Blume–Emery–Griffiths model on the Shastry–Sutherland lattice, with J₁, J₂, K₁, h and D

The infinite Shastry–Sutherland lattice has sites (1,−2), (−2,−1), (2,1), (−1,2), repeated with periods (6,0) and (0,6), with metric R² = x² + y². Each site has a spin S = 0 or ±1, and H = Σ J SᵢSⱼ + Σ K Sᵢ²Sⱼ² + Σ D Sᵢ² − Σ h Sᵢ, counting each pair once, with couplings labelled by symmetry class.

class | R² | example | pairs per site
1 | 8 | (4,−1) to (2,1) | 1/2
2 | 10 | (2,1) to (−1,2) | 2

Bound the ground-state energy per site, E₀, for (J₁, J₂, K₁, h, D) = (4, 4, 4, 5, 3), (3, 1, −1, 5, 1), (4, 2, 1, 11, 1), (4, −1, 4, 1, 1), (5, 1, 1, 3, 2), (5, 1, 1, 1, 1) and (6, 4, 3, 1, 3).

With spatial averages M = ⟨S⟩, Q = ⟨S²⟩, C = ⟨SᵢSⱼ⟩ and X = ⟨Sᵢ²Sⱼ²⟩, the energy per site is E = (1/2)J₁C₁ + 2J₂C₂ + (1/2)K₁X₁ − hM + DQ. An inequality that holds in every state of a small cluster can be averaged over all the cluster's symmetry images. That makes it a linear constraint on these moments in any configuration, periodic or not. Below, a, b, c, … are the values on a cluster's sites, in order, and brackets give the classes of their pairs. Each step adds a constraint that the last optimum violates, and minimizes E again. The steps were picked from a wider search, with the final certificate known.

For (4, 4, 4, 5, 3), E = −5M + 3Q + 2C₁ + 8C₂ + 2X₁. Term by term, E ≥ −15 at the moments (M, Q, C₁, C₂, X₁) = (1, 0, −1, −1, 0).
On the site a (2,1), the integer N = a has ⟨N⟩ = M and ⟨N²⟩ = Q, so N(N−1) ≥ 0 gives L₁ = −M + Q ≥ 0. It was −1 at the last optimum; now linear programming gives E ≥ −12 at (1, 1, −1, −1, 0).
On (2,1), (−1,2) [in class 2], (a+b)(a+b−1) ≥ 0 gives L₂ = −M + Q + C₂ ≥ 0. It was −1; now E ≥ −7 at (0, 1, −1, −1, 0).
On (4,−1), (2,1) [in class 1], ab + a²b² ≥ 0 in all 3² states, so L₃ = C₁ + X₁ ≥ 0. It was −1; now E ≥ −5 at (0, 1, −1, −1, 1).
On the triangle a (2,1), b (−1,2), c (1,4) [bc in class 1; ab, ac in 2], (2a+b+c)(2a+b+c−1) ≥ 0 gives L₄ = −2M + 3Q + C₁ + 4C₂ ≥ 0. It was −2; now E ≥ −7/2 at (1/2, 1, 0, −1/2, 0).
On the sites of L₃, −a² − b² + a²b² ≥ −1 in all 3² states, so L₅ = 1 − 2Q + X₁ ≥ 0. It was −1; now E ≥ −2 at (1, 1, −1, 0, 1).
On the sites of L₃, (a+b)(a+b−1) ≥ 0 gives L₆ = −M + Q + C₁ ≥ 0. It was −1; now E ≥ −9/5 at (2/5, 3/5, −1/5, −1/5, 1/5).
On the sites of L₄, (a+b+c)(a+b+c−1) ≥ 0 gives L₇ = −3M + 3Q + 2C₁ + 4C₂ ≥ 0. It was −3/5; now E ≥ −5/3 at (1/6, 1/2, 1/6, −1/3, 0).
On the sites of L₃, −ab + a²b² ≥ 0 in all 3² states, so L₈ = −C₁ + X₁ ≥ 0. It was −1/6; now E ≥ −8/5 at (1/5, 3/5, 1/5, −2/5, 1/5).
The certificate is E + 8/5 = (4/5)L₂ + (6/5)L₄ + (8/5)L₅ + (3/5)L₇ + (2/5)L₈, in which no term is negative. From above, a search of periodic cells suggests S = −1 where y ≡ 1, 5 mod 15; S = +1 for 2, 4, 8, 13; otherwise S = 0 (20-site cell). Per cell SᵢSⱼ sums to 2 over 10 and −16 over 40 pairs, which matches the optimum, so E₀ = −8/5.
Relative to the ordering energy (a uniformly random configuration’s energy minus this one’s), 26/9 + 8/5 = 202/45, the gap went 299%, 232%, 120%, 76%, 42%, 8.9%, 4.5%, 1.5%, 0, and dropping one constraint reopens it to 8.9% (L₂), 20% (L₄), 31% (L₅), 4.5% (L₇) or 1.5% (L₈). For general couplings the multipliers are (2J₂ + 8h − 4J₁ − 4K₁ − 4D)/5 on L₂, (8J₂ − J₁ − K₁ − 3h − D)/5 on L₄, (8J₂ + 2h − J₁ − K₁ − 6D)/10 on L₅, (2J₁ − 6J₂ + 2K₁ + h + 2D)/5 on L₇ and (J₁ − 8J₂ + 6K₁ − 2h + 6D)/10 on L₈. Varying h alone, the proof holds for 9/2 ≤ h ≤ 7.

For (3, 1, −1, 5, 1), E = −5M + Q + (3/2)C₁ + 2C₂ − (1/2)X₁. With L₁ to L₈, E ≥ −9/2 at (1, 1, 0, 0, 1).
On the sites of L₂, (a+b−1)(a+b−2) ≥ 0 gives L₉ = 1 − 3M + Q + C₂ ≥ 0. It was −1; now E ≥ −75/22 at (7/11, 1, −4/11, −1/11, 1).
On the sites of L₂, −a − b + ab ≥ −1 in all 3² states, so L₁₀ = 1 − 2M + C₂ ≥ 0. It was −4/11; now E ≥ −39/14 at (3/7, 1, −4/7, −1/7, 1).
On the sites of L₃, −a − b + a² + b² + ab − a²b² ≥ 0 in all 3² states, so L₁₁ = −2M + 2Q + C₁ − X₁ ≥ 0. It was −3/7; now E ≥ −7/3 at (1/3, 1, −1/3, −1/3, 1).
The certificate is E + 7/3 = (5/9)L₅ + (2/9)L₇ + (10/9)L₁₀ + (19/18)L₁₁ + (2/3)(1 − Q). Take S = −1 where y ≡ 1, 5 mod 9; otherwise S = +1 (12-site cell). Per cell SᵢSⱼ sums to −2 over 6 and −8 over 24 pairs, which matches the optimum, so E₀ = −7/3.
Relative to the ordering energy, 4/9 + 7/3 = 25/9, the gap went 78%, 39%, 16%, 0, and dropping one constraint reopens it to 8.6% (L₅), 6.0% (L₇), 18% (L₁₀) or 16% (L₁₁). The simpler choice of S = −1 where y ≡ 4, 11 mod 12; S = 0 for 7, 8; otherwise S = +1 (8-site cell) has moments (1/4, 3/4, −1/2, −1/8, 1/2), so the certificate's nonzero terms are L₁₀ = 3/8 and 1 − Q = 1/4, and it lies (10/9)·(3/8) + (2/3)·(1/4) = 7/12 above the lower bound.

For (4, 2, 1, 11, 1), E = −11M + Q + 2C₁ + 4C₂ + (1/2)X₁. With L₁ to L₁₁, E ≥ −5 at (1/2, 1/2, 0, 0, 0).
On the sites of L₄, (a+b+c−1)(a+b+c−2) ≥ 0 gives L₁₂ = 2 − 9M + 3Q + 2C₁ + 4C₂ ≥ 0. It was −1; now E ≥ −9/2 at (2/3, 2/3, 1/3, 1/3, 1/3).
The certificate is E + 9/2 = (1/2)L₁ + (3/2)L₅ + 2L₁₀ + L₁₁ + (1/2)L₁₂. Take S = 0 where y ≡ 1, 5 mod 9; otherwise S = +1 (12-site cell). Per cell SᵢSⱼ sums to 2 over 6 and 8 over 24 pairs, which matches the optimum, so E₀ = −9/2.
Relative to the ordering energy, 8/9 + 9/2 = 97/18, the gap went 9.3%, 0, and dropping one constraint reopens it to 28% (L₅), 8.0% (L₁₀), 19% (L₁₁) or 9.3% (L₁₂). Dropping just L₁ costs nothing. As C₂ = 1/3 − L₁ − (2/3)L₅ − (1/3)L₁₀ − (2/3)L₁₁ + (1/3)L₁₂, any configuration within ε of E₀ has 1/3 − 2ε ≤ C₂ ≤ 1/3 + (2/3)ε.

For (4, −1, 4, 1, 1), E = −M + Q + 2C₁ − 2C₂ + 2X₁. With L₁ to L₁₂, E ≥ −2 at (1/2, 1/2, 0, 1, 0).
On the sites of L₂, (a−b)(a−b−1) ≥ 0 gives L₁₃ = Q − C₂ ≥ 0. It was −1/2; now E ≥ −1 at (1/2, 1/2, 0, 1/2, 0).
On the sites of L₄, (b+c−a)(b+c−a−1) ≥ 0 gives L₁₄ = −M + 3Q + 2C₁ − 4C₂ ≥ 0. It was −1; now E ≥ −1/2 at (1/2, 1/2, 0, 1/4, 0).
The certificate is E + 1/2 = (4/5)L₃ + (2/5)L₅ + (1/20)L₁₂ + (11/20)L₁₄ + (4/5)X₁. Take S = +1 where x ≡ 1 mod 3; otherwise S = 0 (4-site cell). Per cell SᵢSⱼ sums to 0 over 2 and 2 over 8 pairs, which matches the optimum, so E₀ = −1/2.
Relative to the ordering energy, 14/9 + 1/2 = 37/18, the gap went 73%, 24%, 0, and dropping one constraint reopens it to 24% (L₃), 19% (L₅) or 24% (L₁₄). Dropping just L₁₂ costs nothing. For general couplings the multipliers are (5J₁ + 8J₂ − 4h)/10 on L₃, (3h − 6J₂ − 5D)/10 on L₅, (J₂ + 2h)/20 on L₁₂, (2h − 9J₂)/20 on L₁₄ and (5K₁ + h + 5D − 5J₁ − 2J₂)/10 on X₁. Varying K₁ alone, the proof holds for K₁ ≥ 12/5.

For (5, 1, 1, 3, 2), E = −3M + 2Q + (5/2)C₁ + 2C₂ + (1/2)X₁. With L₁ to L₁₄, E ≥ −1/2 at (1/3, 2/3, −1/3, −1/12, 1/3).
The certificate is E + 1/2 = (3/4)L₃ + (1/2)L₅ + (1/2)L₇ + (3/4)L₁₁. Take S = −1 where y ≡ 4, 11 mod 12; S = 0 for 7, 8; otherwise S = +1 (8-site cell). Per cell SᵢSⱼ sums to −2 over 4 and −2 over 16 pairs, and the moments are (1/4, 3/4, −1/2, −1/8, 1/2), so E₀ = −1/2.
Relative to the ordering energy, 14/9 + 1/2 = 37/18, dropping one constraint reopens the gap to 8.1% (L₅) or 24% (L₇). Dropping just L₃ or L₁₁ costs nothing. The simpler choice of S = +1 where x ≡ 1 mod 3; otherwise S = 0 (4-site cell) has moments (1/2, 1/2, 0, 1/4, 0), so the certificate's nonzero term is L₇ = 1, and it lies (1/2)·1 = 1/2 above the lower bound.

For (5, 1, 1, 1, 1), E = −M + Q + (5/2)C₁ + 2C₂ + (1/2)X₁. With L₁ to L₁₄, E ≥ −2 at (−1, 1, −1, −1, 1).
On the sites of L₄, (a+2b+2c)(a+2b+2c−1) ≥ 0 gives L₁₅ = −5M + 9Q + 8C₁ + 8C₂ ≥ 0. It was −2; now E ≥ −3/2 at (−1, 1, −1, −3/4, 1).
On the sites of L₄, (a+2b+2c)(a+2b+2c+1) ≥ 0 gives L₁₆ = 5M + 9Q + 8C₁ + 8C₂ ≥ 0. It was −10; now E ≥ −5/4 at (0, 1, −1, −1/8, 1).
On the sites of L₄, (a+3b+3c)(a+3b+3c−1) ≥ 0 gives L₁₇ = −7M + 19Q + 18C₁ + 12C₂ ≥ 0. It was −1/2; now E ≥ −29/24 at (0, 1, −11/12, −5/24, 1).
On the sites of L₄, b² + c² + ab + ac + bc − b²c² ≥ 0 in all 3³ states, so L₁₈ = 2Q + C₁ + 2C₂ − X₁ ≥ 0. It was −1/3; now E ≥ −1 at (1/6, 5/6, −2/3, −1/6, 2/3).
The certificate is E + 1 = (1/2)L₃ + L₅ + L₆ + L₁₈. Take S = −1 where y ≡ 2 mod 3; otherwise S = +1 (4-site cell). Per cell SᵢSⱼ sums to −2 over 2 and 0 over 8 pairs, and the moments are (0, 1, −1, 0, 1), so E₀ = −1.
Relative to the ordering energy, 8/9 + 1 = 17/9, the gap went 53%, 26%, 13%, 11%, 0, and dropping one constraint reopens it to 4.2% (L₃), 11% (L₅) or 11% (L₁₈). Dropping just L₆ costs nothing.

For (6, 4, 3, 1, 3), E = −M + 3Q + 3C₁ + 8C₂ + (3/2)X₁. With L₁ to L₁₈, E ≥ −55/26 at (−3/13, 7/13, 1/13, −7/13, 1/13).
On the sites of L₄, 2a² + 2ab + 2ac + bc + b²c² ≥ 0 in all 3³ states, so L₁₉ = 2Q + C₁ + 4C₂ + X₁ ≥ 0. It was −12/13; now E ≥ −7/6 at (0, 2/3, −1/3, −1/3, 1/3).
The certificate is E + 7/6 = (1/6)L₃ + (7/6)L₅ + (1/3)L₇ + L₁₈ + (7/6)L₁₉. Take S = −1 where y ≡ 1, 5 mod 9; S = +1 for 4, 8; otherwise S = 0 (12-site cell). Per cell SᵢSⱼ sums to −2 over 6 and −8 over 24 pairs, which matches the optimum, so E₀ = −7/6.
Relative to the ordering energy, 8/3 + 7/6 = 23/6, the gap went 25%, 0, and dropping one constraint reopens it to 0.58% (L₃), 15% (L₅), 4.0% (L₇), 16% (L₁₈) or 25% (L₁₉). As Q = 2/3 + (1/6)L₃ − (2/3)L₅ − (1/3)L₁₈ + (1/6)L₁₉, any configuration within ε of E₀ has 2/3 − (4/7)ε ≤ Q ≤ 2/3 + ε.

The searches whose results were kept took 0.2 s.